The quadrupole moment Θ_xx of porphine from density matrices under an energy cap

Porphine, C₂₀H₁₄N₄, has the SMILES c1cc2cc3ccc(cc4ccc(cc5ccc(cc1n2)[nH]5)n4)[nH]3, whose order numbers its heavy atoms. It is held planar, with these (y, z) in Å and their images under y → −y and z → −z: C1 (−0.68, −4.26), C3 (1.09, −2.86), C4 (2.42, −2.44), C5 (2.90, −1.13), C6 (4.26, −0.69), N21 (0, −2.03), N22 (−2.12, 0). Hydrogens lie on the outer bisectors, with C–H = 1.09 Å and N–H = 1.01 Å. Ĥ is the Coulomb Hamiltonian of 8 of its 26 valence π electrons (154 electrons in all are frozen) in 8 orbitals: π₁₀² π₁₁² π₁₂² π₁₃² of Hartree–Fock (RHF) in 6-31G, and the lowest 4 of the 11 virtual π combinations closest to the STO-3G space. Its rounded integrals define a finite-basis problem, not the continuum one. Energies are in mEh, with totals counted from E(RHF) = −982.850 Eh. The Fock levels are π₁₀ −337, π₁₁ −331 (19% each on N21 and N23), π₁₂ −236, π₁₃ −232, π₁₄ 67, π₁₅ 68, π₁₆ 177 and π₁₇ 269. Percentages are uncertified weights of orbitals on atoms and, below, of vectors in excitations i → a of the RHF determinant (only the largest are listed).

ψ is the lowest of 468 ¹Ag states (in D₂h), and A is the quadrupole moment Θ_xx, ½Σq(3x² − r²) over all charges q, about the centre of nuclear charge (in ea₀²). Operators are projected on these states. Enclose ⟨A⟩ in ψ by semidefinite programs over the 319 elements of the one- and two-electron density matrices, given the electron number N, the spin S and an upper bound U on the energy. Bounds are rounded outwards. Widths are taken from the printed bounds; other table entries, intermediate steps and diagnostics use unrounded values.

The one-electron matrix of A has the rounded eigenvalues 11.88, 16.23, 18.03, 19.46, 20.63, 25.19, 26.82, 27.13, and the nuclei and frozen electrons add −194.36. Filling the unrounded ones from either end with 4 pairs gives A₋ = −63.2 ≤ A ≤ A₊ = 5.3. Shell by shell, RHF gives −194.358 (nuclei and frozen electrons) + 2×24.230 (π₁₀) + 2×20.723 (π₁₁) + 2×17.357 (π₁₂) + 2×19.527 (π₁₃) ≈ −30.7. Every state has ⟨O†O⟩ ≥ 0 for O ~ aa (D), a†a† (Q) and a†a (G), and ⟨O†O + OO†⟩ ≥ 0 for aaa (T1) and a†aa (T2). For O ~ a†a that keep its spin and spatial symmetry, the eigenstate ψ also obeys 5 Brillouin equations ⟨[Ĥ, O]⟩ = 0 (B) and, being the lowest, stability, ⟨[O†, [Ĥ, O]]⟩ ≥ 0 (St). So ⟨A⟩ lies between the extremes of A over all density matrices that pass these tests and have ⟨Ĥ⟩ ≤ U; no gap is needed. With U = −34.98, from full CI, verified dual solutions give these intervals, whose widths are in units of 0.422, the distance from RHF's −30.686 to the uncertified true −30.264:
conditions | largest block | seconds | energy ≥ | ⟨A⟩ | width
D and occupations ≤ 2 | 13 | 0.20 | −1473 | [−62.2, 5.2] | 160
DQ | 13 | 0.17 | −388 | [−43.0, −15.2] | 66
DQG | 18 | 0.46 | −43.5 | [−33.2, −27.2] | 14
DQG + B | 18 | 0.37 | −43.5 | [−31.0, −29.2] | 4.3
DQG + T1 + T2 | 132 | 9.1 | −35.29 | [−30.9, −29.7] | 2.8
DQG + T1 + T2 + B | 132 | 7.8 | −35.29 | [−30.39, −30.11] | 0.66

B removes 70% of the DQG width. It cannot raise the energy bound, since the relaxed set is closed under orbital rotations. T1 and T2 take the distance from that bound to U from 8.52 to 0.31, for which a square-root law predicts a width of 6×√(0.31/8.52) ≈ 1.1; it is 1.2. Keeping occupations between 0 and 2, DQG + B gives [−31.2, −28.8] without D, [−31.3, −28.9] without Q and [−39.5, −17.3] without G.

On states of this N and S, with the squares O†O sorted by O's spin, the DQG certificates read, with rounded multipliers, A + 33.2 ⪰ 0.181(U − Ĥ) + squares, whose mean in ψ includes 39% from singlet G, 27% from triplet G and 19% from singlet Q; and −27.2 − A ⪰ 0.162(U − Ĥ) + squares, whose mean in ψ includes 50% from singlet G, 20% from triplet G and 12% from singlet Q. DQG's extreme one-electron density matrices (uncertified) differ most in:
element | of A | at the minimum | in ψ | at the maximum
π₁₁–π₁₄ | 4.48 | −0.132 | 0.024 | 0.209
π₁₀–π₁₇ | 5.06 | −0.128 | −0.003 | 0.108
π₁₃–π₁₆ | 0.72 | −0.023 | 0.0003 | 0.028
π₁₄ | 20.7 | 0.065 | 0.058 | 0.108
The minimum has |⟨[Ĥ, O]⟩| = 120 for the rotation of π₁₀ into π₁₇, and a violated doublet T2 condition, led by a†(π₁₆) a(π₁₃) a(π₁₅). The maximum has |⟨[Ĥ, O]⟩| = 110 for the rotation of π₁₀ into π₁₇, and a violated doublet T2 condition, led by a†(π₁₆) a(π₁₃) a(π₁₅).

Looser caps give these intervals, beside the extremes over genuine states under the same cap:
cap U | all ¹Ag states (uncertified) | DQG | DQG + B | DQG + B + St
none | – | [−63.2, 5.3] | [−51.8, −6.6] | [−45.0, −10.2]
0 (RHF) | [−36.5, −24.7] | [−37.1, −23.9] | [−32.2, −27.7] | [−32.2, −27.7]
−32.9 (CISD) | [−31.7, −28.8] | [−33.5, −26.9] | [−31.1, −29.1] | [−31.1, −29.1]
−34.98 (full CI) | [−30.311, −30.218] | [−33.2, −27.2] | [−31.0, −29.2] | [−31.0, −29.2]

Under the RHF and CISD caps, DQG + B gives a narrower interval than perfect knowledge of which density matrices belong to states would. With no cap, B and St leave 51% of DQG's interval, and B alone 66%. The RHF value, −30.686, is first excluded by DQG + T1 + T2 + B, and that proves that correlation in this space raises ⟨A⟩ by 0.29 to 0.58 ea₀². ⟨A⟩ is negative, as DQ is the first to prove.